Width of the first band of the optical superlattice −4 cos 2x − 3 cos 4x

An atom on the infinite line has H = −d²/dx² + V with V = −4 cos 2x − 3 cos 4x, of period π, in recoil units. Bound the width of band 1, counting the lowest as 1.

Bounds are rounded outwards (lower ones down, upper ones up). Percentages, and bounds on the width for this V, come from the printed numbers.

V is even, so by Floquet theory gap n lies between the levels aₙ and bₙ that grow out of cos nx and sin nx. Band 1 runs from a₀ to min(a₁, b₁), and bounding all three as below shows that these are a₀ and a₁. Adding the amplitudes gives V ≥ v = −7.

a₀ is the lowest level among 1, cos 2x, cos 4x, …, where
V × 1 = −4 cos 2x − 3 cos 4x
V cos 2x = −2 − 1.5 cos 2x − 2 cos 4x − 1.5 cos 6x
V cos 4x = −1.5 − 2 cos 2x − 2 cos 6x − 1.5 cos 8x
V cos 6x = −1.5 cos 2x − 2 cos 4x − 2 cos 8x − 1.5 cos 10x
Twice the mean of f(H − E)g, for f and g up to cos 6x, is the matrix

  [−2E, −4, −3, 0]
  [−4, 2.5 − E, −2, −1.5]
  [−3, −2, 16 − E, −2]
  [0, −1.5, −2, 36 − E]

At E = −2.3272 its pivots in Gaussian elimination (exact in sign) are 4.65, 1.39, 1.31 and −0.0785. As one is negative, min–max gives a₀ < −2.3272. On the omitted waves H − E ≥ q² + v − E, where q ≥ 8 is the wave number. So the Schur complement is at least the matrix minus Σ uuᵀ/(q² + v − E), with u each wave's column of couplings. For the lower bound take E = −2.3288:

omitted | u | denominator
cos 8x | (0, 0, −1.5, −2) | 64 − 7 + 2.3288 = 59.3288
cos 10x | (0, 0, 0, −1.5) | 100 − 7 + 2.3288 = 95.3288

The entries that change are
(3, 3): 18.3288 − 2.25/59.3288 ≈ 18.290876
(3, 4): −2 − 3/59.3288 ≈ −2.050566
(4, 4): 38.3288 − 4/59.3288 − 2.25/95.3288 ≈ 38.237777

The pivots become 4.66, 1.39, 1.33 and 0.0145. As none is negative, a₀ ≥ −2.3288.

a₁ is the lowest level among cos x, cos 3x, cos 5x, …, where
V cos x = −2 cos x − 3.5 cos 3x − 1.5 cos 5x
V cos 3x = −3.5 cos x − 2 cos 5x − 1.5 cos 7x
V cos 5x = −1.5 cos x − 2 cos 3x − 2 cos 7x − 1.5 cos 9x
V cos 7x = −1.5 cos 3x − 2 cos 5x − 2 cos 9x − 1.5 cos 11x
Up to cos 7x the matrix is

  [−1 − E, −3.5, −1.5, 0]
  [−3.5, 9 − E, −2, −1.5]
  [−1.5, −2, 25 − E, −2]
  [0, −1.5, −2, 49 − E]

At E = −2.263 its pivots are 1.26, 1.56, 1.24 and −0.450. As one is negative, a₁ < −2.263. For the lower bound take E = −2.2634:

omitted | u | denominator
cos 9x | (0, 0, −1.5, −2) | 81 − 7 + 2.2634 = 76.2634
cos 11x | (0, 0, 0, −1.5) | 121 − 7 + 2.2634 = 116.2634

The entries that change are
(3, 3): 27.2634 − 2.25/76.2634 ≈ 27.23390
(3, 4): −2 − 3/76.2634 ≈ −2.03934
(4, 4): 51.2634 − 4/76.2634 − 2.25/116.2634 ≈ 51.19160

The pivots become 1.26, 1.57, 1.28 and 0.568. As none is negative, a₁ ≥ −2.2634.

So 0.0638 ≤ a₁ − a₀ ≤ 0.0658. With other numbers of waves in each sector:

waves | a₀ | a₁ | uncertainty/width | time
1 | [−4.8, 0.1] | [−3.4, −0.9] | 1.1×10⁴% | 5 ms
2 | [−2.58, −1.84] | [−2.32, −2.10] | 1469% | 4 ms
3 | [−2.336, −2.293] | [−2.2645, −2.2557] | 79% | 7 ms
4 | [−2.3288, −2.3272] | [−2.26332, −2.26306] | 2.8% | 5 ms
5 | [−2.328639, −2.328606] | [−2.2632963, −2.2632922] | 0.057% | 6 ms
6 | [−2.32863608, −2.32863562] | [−2.26329606, −2.26329600] | 0.00080% | 3 ms

The width therefore lies in [0.06533956, 0.06534008], about 6.5% of the free value 1 − 0.

A band's Wannier function is centred on x = 0 if its two edges have the same parity, and on π/2 otherwise (Kohn, Zak). Certified with up to 24 waves, and rounded outwards:

band | bottom | top | centre
1 | a₀ ≥ −2.329 | a₁ ≤ −2.263 | 0
2 | b₁ ≥ 2.828 | a₂ ≤ 4.267 | π/2
3 | b₂ ≥ 5.019 | b₃ ≤ 8.758 | 0

Changing one amplitude:

amplitude of cos 4x | width of band 1
3 | [0.190, 0.191]
0 | [0.123, 0.124]
−1.5 | [0.0913, 0.0914]
−3 | [0.0653, 0.0654]
−6 | [0.0315, 0.0316]
−9 | [0.0149, 0.0150]